Entropy of the five-colouring problem on a two-dimensional net with coordination 6 and 7

The infinite net has sites A, B and C in each cell (x,y). The bonds are A–A(0,1), A–B, A–B(−1,0), A–B(0,−1), A–C, A–C(1,−1), B–B(0,1), B–C, B–C(1,0), C–C(0,1) and their translates, where a bare letter means cell 0. Each site has one of the colours a, b, c, d, e, and δᵢⱼ is 1 for equal colours and 0 otherwise. The Boltzmann weight has a factor (1 − δᵢⱼ) for each bond. Z sums these weights on a box of N sites with free boundaries. Bound p = lim (ln Z)/N, the entropy per site.

Bounds are rounded outwards (lower ones down, upper ones up). Gaps and percentages come from the printed numbers.

Label sublattices by y mod 2, and give the states a, b, c, d, e independent probabilities (0, 0, 0, 1, 0) on A₀; (0, 1, 0, 0, 0) on A₁; (0, 0, 1, 0, 0) on B₀ and C₁; (1/2, 0, 0, 0, 1/2) on B₁ and C₀, which breaks no exclusion. No state has an entropy above p, so p ≥ 0.2310.

Order the sites by y, then x, then letter, and write the weight as a product of one factor W per site, which depends on that site and on a few earlier ones, its shield. Summing over the last site turns its W into a number R(shield), and so on backwards, so each site multiplies Z by between min R and max R. Moving a positive factor from some sites in one W to their translates in another leaves p unchanged, and can make R more even. Each site is numbered 0, and its shield 1, 2, … is the first k of its list, but always includes those before the semicolon, with which it interacts.
A: B(−1,0), C(1,−1), B(0,−1), A(0,−1); C(0,−1), B(1,−1), C(2,−1), A(1,−1), A(−1,0), C(−1,0)
B: A, B(0,−1); B(1,−1), B(−1,0), C(1,−1), C(2,−1), A(1,−1), C(0,−1), A(−1,0), B(2,−1)
C: B, A, B(−1,0), C(0,−1); A(−1,0), C(−1,0), B(−2,0), A(−2,0), C(1,−1), C(−2,0)
Shield states are listed up to permuting the colours. States that break an exclusion within the shield cannot occur, and are left out.

With nothing moved, only the sites that interact with site 0 matter.
A: With the exclusion already obeyed on 2–3 and 3–4, W = (1 − δ₀₁)(1 − δ₀₂)(1 − δ₀₃)(1 − δ₀₄), so R(aaba) = R(abab) = 3, R(abcd) = 1, and otherwise R = 2.
B: With the exclusion already obeyed on 1–2, W = (1 − δ₀₁)(1 − δ₀₂), and R = 3 always.
C: With the exclusion already obeyed on 1–2 and 2–3, W = (1 − δ₀₁)(1 − δ₀₂)(1 − δ₀₃)(1 − δ₀₄), so R(abaa) = R(abab) = 3, R(abcd) = 1, and otherwise R = 2.
Hence 1 × 3 × 1 ≤ e^(3p) ≤ 3 × 3 × 3, and 0.366 ≤ p ≤ 1.099.

At k = 4, move factors from 2,4 of B to 3,0 of B and 1,3 of C to 0,4 of B.
A: With the exclusion already obeyed on 2–3 and 3–4, W = (1 − δ₀₁)(1 − δ₀₂)(1 − δ₀₃)(1 − δ₀₄), so R(aaba) = R(abab) = 3, R(abcd) = 1, and otherwise R = 2.
B: With the exclusion already obeyed on 1–2 and 1–4, W = (1 − δ₀₁)(1 − δ₀₂) · (5/6)^(δ₀₃ − δ₂₄) · (3/2)^δ₀₄, so R(abab) = R(abbb) = 3×6/5 = 18/5, R(abac) = R(abbc) = 3/2 + 2 = 7/2, R(abcb) = 1 + 2×6/5 = 17/5, R(abcc) = 5/4 + 2 = 13/4, R(abcd) = 5/6 + 3/2 + 1 = 10/3.
C: With the exclusion already obeyed on 1–2 and 2–3, W = (1 − δ₀₁)(1 − δ₀₂)(1 − δ₀₃)(1 − δ₀₄) · (2/3)^δ₁₃, so R(abac) = 2×2/3 = 4/3, R(abcd) = 1, and otherwise R = 2.
Hence 1 × 13/4 × 1 ≤ e^(3p) ≤ 3 × 18/5 × 2, and 0.392 ≤ p ≤ 1.025.

Next, arbitrary moved factors are optimized for each side separately, the lower one by a local search. The upper bound is then the Markov entropy decomposition, which replaces the entropy per site by that of a site given its shield. Gaps are relative to Δ ≈ 0.790, the midpoint of the best bounds.
k | shield states | p ≥ | p ≤ | gap/Δ | time
2 | 15 | 0.366 | 1.099 | 93% | 0.08 s
3 | 17 | 0.366 | 1.099 | 93% | 0.09 s
4 | 21 | 0.462 | 1.015 | 70% | 0.1 s
5 | 38 | 0.501 | 0.945 | 56% | 0.1 s
6 | 118 | 0.644 | 0.918 | 35% | 0.2 s
7 | 346 | 0.669 | 0.891 | 28% | 0.2 s
8 | 1,050 | 0.721 | 0.836 | 15% | 0.7 s
9 | 3,635 | 0.762 | 0.817 | 7.0% | 5 s
10 | 11,770 | 0.766 | 0.814 | 6.1% | 20 s

Adding A(−1,0) for A, A(−1,0) for B and C(1,−1) for C at k = 9 divides the gap by 2.1, while adding B(1,−1) for B at k = 3 doesn't change it to the digits shown. The Bethe approximation, 0.8656, lies 6.5% of Δ above the best upper bound. At k = 7, the upper bound is 1.099 with nothing moved, no better with one-site factors, 0.907 with pairs, 0.898 with triples and 0.891 with four-site factors, as with all factors.